A moment hierarchy for spins 1 on a triangulated polyhedron with 18 vertices

All 18 sites have spin s = 1. H = Σ J Sᵢ·Sⱼ over 48 bonds:
J = 1 on the path 1–2–…–18, 1–3, 1–7, 2–5, 2–7, 2–10, 2–11, 3–5, 3–6, 3–7, 4–6, 5–9, 5–10, 6–8, 6–9, 7–11, 8–11, 8–12, 8–17, 9–15, 9–17, 10–14, 10–15, 11–14, 12–14, 12–17, 12–18, 13–18, 14–18, 15–17, 15–18, 16–18
It has 3.9×10⁸ states and 8 site symmetries. Enclose its ground-state energy E₀.

Bounds are rounded outwards (lower ones down, upper ones up). Gaps and percentages come from the printed bounds.

Luttinger–Tisza. As a matrix, J + diag(μ) ⪰ 0 for μ = 1.8 on {1,4,13,16}, 2.23 on {2,5,6,7,12,14,15,17}, 1.9 on {3,8,10,18} and 3.59 on {9,11}. Then H + ½Σ μSᵢ² is a sum of squares, and E₀ ≥ −½Σ μ s(s+1) = −½(4×1.8×2 + 8×2.23×2 + 4×1.9×2 + 2×3.59×2) ≥ −39.820. With s² instead, unentangled states have ⟨H⟩ ≥ −19.910.

Or split H into solvable pieces and their symmetry images, and add up the minima. S(A) sums the spins on the sites A:
  S₉·S(5,6,8,10,15,17) ≥ −1×(6 + 1) = −7; likewise S₁₁·S(2,7,8,10,12,14)
  0.5 S(1,2,3,7)² ≥ 0; likewise S(3,4,5,6)², S(12,13,14,18)² and S(15,16,17,18)²
  0.5 S(2,5,10)² ≥ 0; likewise S(6,7,8)², S(8,12,17)² and S(10,14,15)²
Subtract the squares' s(s+1) terms, 14×2 = 28. So E₀ ≥ −2×7 − 28 = −42. Luttinger–Tisza's optimum would make S₉·S(5,6,8,10,15,17) ≈ −7.19, below its minimum.

From above, couple spins of sizes a and b to c (a ⊗ b → c), step by step. In a coupled state Sᵢ acts as gᵢS(A) (projection theorem), with g = 1 at first. Joining A to B adds the energy K times the product S(A)·S(B), where K = Σ J gᵢgⱼ over the bonds between them:
  Align S(1,4) to 2: g = 1/2.
  Align S(2,6) to 2: g = 1/2.
  Align S(8,10) to 2: g = 1/2.
  Align S(9,11) to 2: g = 1/2.
  Align S(12,15) to 2: g = 1/2.
  Align S(13,16) to 2: g = 1/2.
  Align S(14,17) to 2: g = 1/2.
  S(12,15) with S(14,17), 2 ⊗ 2 → 0: product (0 − 6 − 6)/2 = −6, K = 4×1×(1/2)×(1/2) = 1, energy −6.
  S(1,4) with S₃, 2 ⊗ 1 → 1: product (2 − 6 − 2)/2 = −3, K = 2×1×(1/2) = 1, energy −3; g scales by (6 − 3)/2 = 3/2 and −1/2.
  S(2,6) with S₇, 2 ⊗ 1 → 1: product (2 − 6 − 2)/2 = −3, K = 2×1×(1/2) = 1, energy −3; g scales by (6 − 3)/2 = 3/2 and −1/2.
  S(1,3,4) with S₁₈, 1 ⊗ 1 → 2: product (6 − 2 − 2)/2 = 1, K = 0, energy 0; g scales by 1/2 and 1/2.
  S(2,6,7) with S₅, 1 ⊗ 1 → 0: product (0 − 2 − 2)/2 = −2, K = 2×1×(3/4) = 1.5, energy −3.
  S(8,10) with S(9,11), 2 ⊗ 2 → 0: product (0 − 6 − 6)/2 = −6, K = 4×1×(1/2)×(1/2) = 1, energy −6.
  S(1,3,4,18) with S(13,16), 2 ⊗ 2 → 0: product (0 − 6 − 6)/2 = −6, K = 2×1×(1/2)×(1/2) = 0.5, energy −3.
So E₀ ≤ −2×6 − 4×3 = −24, with S = 0.

Matrix-product states of spin 0 keeping 10, 30, 100 and 300 multiplets (7 s) certify E₀ ≤ −26.593, −27.319, −27.487 and −27.499. From below, minimize ⟨H⟩ over moments that obey ⟨O†O⟩ ≥ 0 for O in a growing span of operators, and two commutator conditions that any ground state meets. Quadratics are Sᵢ·Sⱼ, Sᵢ×Sⱼ and the symmetric traceless tensors SᵢᵃSⱼᵇ (also with i = j). Gaps are relative to the best trial energy, −27.499:
  the identity and the 18 spins, which is Luttinger–Tisza with the best μ (31 moments, <0.1 s): E₀ ≥ −39.783, gap 45%
  + quadratics on the 48 bonds (553 moments, 0.2 s): E₀ ≥ −29.431, gap 7.0%
  + quadratics on 112 pairs within distance 2 (1482 moments, 2 s): E₀ ≥ −28.920, gap 5.2%
  + quadratics on all 153 pairs (1680 moments, 4 s): E₀ ≥ −28.834, gap 4.9%
  + ⟨[H, Sᵢ·Sⱼ×Sₖ]⟩ = 0 (1680 moments, 4 s): E₀ ≥ −28.786, gap 4.7%
  + ⟨[O†, [H, O]]⟩ ≥ 0 (1680 moments, 13 s): E₀ ≥ −28.622, gap 4.1%
So −1.5902 ≤ E₀/18 ≤ −1.5277. Entanglement gains at least −19.91 + 27.499 = 7.589, and the enclosure's width, 1.123, is 15% of that.

The quadratics gain 10.949 in reaching −28.834. That bound falls to −30.207 (13% of the gain lost) without Sᵢ·Sⱼ, falls to −34.591 (53% of the gain lost) without Sᵢ×Sⱼ and falls to −28.840 (under 1% of the gain lost) without the tensors.

Uncertified mean ⟨Sᵢ·Sⱼ⟩ in the last relaxation (trial state in brackets), for 52 of the 153 pairs:
  distance 1: −1.005 (−1.054) on 8 pairs like 1–2, −0.554 (−0.407) on 4 pairs like 1–3, −0.436 (−0.460) on 8 pairs like 2–3, −0.820 (−0.808) on 4 pairs like 2–5, 0.466 (0.659) on 4 pairs like 2–7, −0.636 (−0.598) on 8 pairs like 2–10, −0.911 (−0.955) on 8 pairs like 2–11
  distance 2: −0.620 (−0.793) on 2 pairs like 1–4
  distance 3: −0.811 (−0.820) on 4 pairs like 1–9
  distance 4: 0.629 (0.688) on 2 pairs like 1–13
The pieces' gap of 53% arises as the trial state's unrounded correlations give S₉·S(5,6,8,10,15,17) ≈ −4.2 against −7, 0.5 S(1,2,3,7)² ≈ 1.2 against 0 and 0.5 S(2,5,10)² ≈ 1.00 against 0.

With ⟨H⟩ at most the trial energy, quadratics and commutators certify that in any ground state ⟨Sᵢ·Sⱼ⟩, averaged over the 4 pairs like 2–7, is in [−0.809, 0.965], which leaves its sign open. Likewise S(S+1) ≤ 8.4, so the total spin is at most 2.